Consistent marginals for a spin-½ chain with XZX, XZ and YY terms

Each site n ∈ ℤ has a spin ½, with Pauli matrices Xₙ, Yₙ, Zₙ, and

H = Σₙ [XₙZₙ₊₁Xₙ₊₂ − 1.5 (XₙZₙ₊₁ + YₙYₙ₊₁)].

Bound the ground-state energy per site, e, by requiring a cluster's density matrix to look translation invariant.

Gaps and percentages come from the printed, rounded numbers, unless stated otherwise.

On sites 1, 2, 3, sharing each term equally among its copies gives

K = X₁Z₂X₃ − (3/4) (X₁Z₂ + X₂Z₃ + Y₁Y₂ + Y₂Y₃),

whose translates add up to H. The lowest of the 8 levels of K is −(7 + 3√3)/4 ≈ −3.04904. So e ≥ −3.050 (bounds are verified and rounded outwards). Averaged over translations, the true state has the same reduced density matrix (marginal) on sites 1, 2 and on 2, 3, and minimizing ⟨K⟩ under that condition raises the bound to −2.757. To see what matters, each row below requires one more operator to have the same mean on all its copies in the cluster. Each was picked for its gain and simplicity, from up to 13 tried at that step.

operator | copies' means in the previous optimal density matrix | e ≥ | part of the full gain so far
Xₙ | −0.58, 0.00, −0.58 | −2.788 | 89%
Zₙ | −0.19, 0.05, −0.29 | −2.757 | 100%

The multipliers of these conditions add terms that cancel between translates. Rounded, they give the certificate

K′ = X₁Z₂X₃ − 0.75 X₁Z₂ − 0.75 X₂Z₃ − 0.75 Y₁Y₂ − 0.75 Y₂Y₃ − 0.5 X₁ + X₂ − 0.5 X₃ + 0.25 Z₂ − 0.25 Z₃.

The lowest of the 8 levels of K′ is −2.7707. So e ≥ −2.771. The last row's −2.757 uses the multipliers before rounding, in a separate certificate.

On sites 1…4, equal shares give −2.581, and equal marginals on 1, 2, 3 and on 2, 3, 4 give −2.353.

operator | copies' means in the previous optimal density matrix | e ≥ | part of the full gain so far | lost if only this row is dropped (from unrounded values)
Zₙ | −0.27, −0.21, −0.09, −0.53 | −2.539 | 18% | 17%
XₙXₙ₊₁ | 0.32, −0.06, 0.30 | −2.414 | 73% | 1%
Xₙ | −0.51, −0.31, −0.27, −0.54 | −2.401 | 79% | 19%
XₙZₙ₊₁ | 0.60, 0.41, 0.64 | −2.374 | 91% | 12%
ZₙZₙ₊₂ | 0.137, 0.068 | −2.371 | 92% | 3%
YₙYₙ₊₁ | 0.630, 0.691, 0.639 | −2.365 | 95% | 3%

Rounded, the multipliers of these conditions give

K″ = 0.5 X₁Z₂X₃ + 0.5 X₂Z₃X₄ − 0.37 X₁Z₂ − 1.01 X₂Z₃ − 0.12 X₃Z₄ − 0.6 Y₁Y₂ − 0.28 Y₂Y₃ − 0.62 Y₃Y₄ − 0.03 Z₁ + 0.21 Z₂ + 0.02 Z₃ − 0.2 Z₄ − 0.01 X₁X₂ − 0.07 X₂X₃ + 0.08 X₃X₄ − 0.27 X₁ + 0.23 X₂ + 0.24 X₃ − 0.2 X₄ + 0.17 Z₁Z₃ − 0.17 Z₂Z₄.

The lowest of the 16 levels of K″ is −2.3688. So e ≥ −2.369. The last row's −2.365 uses the multipliers before rounding, and the full −2.353 uses all the conditions, in separate certificates.

Matrix-product states of bond dimension χ give e ≤ −2.240 (χ = 2), −2.269 (χ = 4) and −2.270 (χ = 8 to 32). The best product state found has −1.500, so the correlation energy is about 0.770. The table's three lower bounds impose no condition, equal means for the terms of H, and equal marginals. The gap from the third to −2.270 is given relative to the correlation energy.

cluster | states | no condition | terms of H | marginals | gap | time
1, 2, 3 | 8 | −3.050 | −3.050 | −2.757 | 63% | 0.3 s
1…4 | 16 | −2.581 | −2.546 | −2.353 | 11% | 0.01 s
1…5 | 32 | −2.569 | −2.410 | −2.348 | 10% | 0.02 s
1…6 | 64 | −2.480 | −2.357 | −2.289 | 2.5% | 0.1 s
1…7 | 128 | −2.445 | −2.329 | −2.282 | 1.6% | 2 s

Hence −2.282 ≤ e ≤ −2.270. The lower bound comes from the marginals on sites 1…7, by a separate certificate that is not printed. On sites 1…7, operators outside H close 80% of the gap left at −2.329.

uncertified mean | optimum on 3 spins | on 7 | trial state
XₙZₙ₊₁Xₙ₊₂ | −0.946 | −0.571 | −0.609
XₙZₙ₊₁ | 0.314 | 0.547 | 0.544
YₙYₙ₊₁ | 0.892 | 0.593 | 0.564
Xₙ | −0.314 | −0.435 | −0.462
Zₙ | −0.054 | −0.273 | −0.280

The optimum has entropy under 0.01 bits on sites 1, 2, 3 but 0.93 on 1, 2, a drop that no translation-invariant state can have. On 1…7 the drop is 0.80 bits.

With coefficient g on O = YₙYₙ₊₁, equal marginals within sites 1…6 and freshly optimized trial states with χ ≤ 16 give:

g | e ≥ | e ≤ | product state | gap | ⟨O⟩ at the optimum | in the trial state
−0.375 | −1.73727 | −1.73668 | −1.25000 | 0.12% | 0.383 | 0.381
−0.75 | −1.8939 | −1.8917 | −1.2500 | 0.34% | 0.452 | 0.445
−1.5 | −2.289 | −2.270 | −1.500 | 2.5% | 0.604 | 0.564
−2.25 | −2.799 | −2.738 | −2.250 | 13% | 0.750 | 0.686
−3 | −3.402 | −3.312 | −3.000 | 29% | 0.849 | 0.857